Casimir inequalities for the spin-(1, 1, 2, 1) Heisenberg chain of linked three-pointed stars

Each cell n ∈ ℤ has spins aₙ, bₙ, cₙ and dₙ of lengths 1, 1, 2 and 1 (ħ = 1), and

H = Σₙ [2 (aₙ·bₙ + bₙ·cₙ + bₙ·dₙ) + dₙ·aₙ₊₁].

Bound the ground-state energy per cell, e, in exact rationals by adding angular momenta.

Bounds and percentage ranges are rounded outwards (lower ends down, upper ends up), but a fraction's decimal after ≈ is rounded to the nearest. The gap and percentages come from the printed bounds.

Averaged over n, let x = ⟨aₙ·bₙ + bₙ·dₙ⟩/2, y = ⟨bₙ·cₙ⟩ and z = ⟨dₙ·aₙ₊₁⟩, so that e = 4x + 2y + z. A block here is two groups of spins, with one coupling inside each and one between them. The pairs in a group of total length A add up to [A(A + 1) − Σs(s + 1)]/2, and groups of lengths A ≥ B have a scalar product in [−B(A + 1), AB]. A block's lowest level, averaged over its images under the lattice's symmetries, is a linear inequality on the means, and a linear program combines these.

Single bonds give x ≥ −2, y ≥ −3 and z ≥ −2, so e ≥ −8 − 6 − 2 = −16.

Blocks of three spins:
- b₁·(a₁ + d₁) ≥ −1×(2 + 1), so x ≥ −3/2 (the last optimum had −2).
- b₁·(a₁ + c₁) ≥ −1×(3 + 1), so x + y ≥ −4 (was −5).
- a₂·(d₁ + b₂) ≥ −1×(2 + 1), so x + z ≥ −3 (was −4).
Then e = x + 2(x + y) + (x + z) ≥ −3/2 − 8 − 3 = −25/2 = −12.5. An optimal point is x = −3/2, y = −5/2, z = −3/2.

Blocks of four spins:
- b₁·(a₁ + c₁ + d₁) ≥ −1×(4 + 1), so 2x + y ≥ −5 (was −11/2).
Then e = (x + y) + (2x + y) + (x + z) ≥ −4 − 5 − 3 = −12. An optimal point is x = −1, y = −3, z = −2. Such blocks of five or six gain nothing in x, y and z alone.

All two-group blocks of up to six among seven consecutive spins (ordered a₁, b₁, c₁, d₁, a₂, …), with 16 unknowns, stay at −12.

From above, take products of blocks in which two groups at full length are coupled to their least total spin. The projection theorem gives the moments, and a bond between blocks has their product. Periods of 1 and 2 cells were searched.
- Single spins, repeated every two cells: point a₁, c₁, d₁, b₂ up and b₁, a₂, c₂, d₂ down. Then x = −1, y = −2 and z = −1, so e ≤ −9.
- Pairs: nothing lower was found.
- Up to five spins, repeated every two cells: couple a₁ + c₁ + d₁ (spin 4) with b₁ to total spin 3, pointing up, so that, for example, ⟨b₁·c₁⟩ = −5/2, ⟨a₁·b₁⟩ = −5/4, ⟨cᶻ₁⟩ = 15/8, ⟨aᶻ₁⟩ = 15/16 and ⟨bᶻ₁⟩ = −3/4; likewise a₂ + c₂ + d₂ with b₂, pointing down. Then x = −5/4, y = −5/2 and z = −225/256, so e ≤ −2785/256 ≈ −10.8789.

Numerically, locally translation-invariant density matrices on 7 spins certify e ≥ −11.323 (4 s for the best cluster tried), and a matrix-product state of bond dimension 32 certifies e ≤ −11.221 (2 s). The gap between the rational bounds −12 and −2785/256 is 1.12, about 10% of |e| ≈ 11.221. By the numerical bounds, the rational lower bound's own error is 60 to 70% of that gap.

The matrix-product state has x = −1.17658, y = −2.56416 and z = −1.38729 (uncertified). Its excess over −12 is the sum of each inequality's slack times its multiplier:

inequality | slack | multiplier | product
x + y ≥ −4 | 0.25926 | 1 | 0.2593
2x + y ≥ −5 | 0.08268 | 1 | 0.0827
x + z ≥ −3 | 0.43613 | 1 | 0.4361

These products, from the rounded means, add up to 0.7781.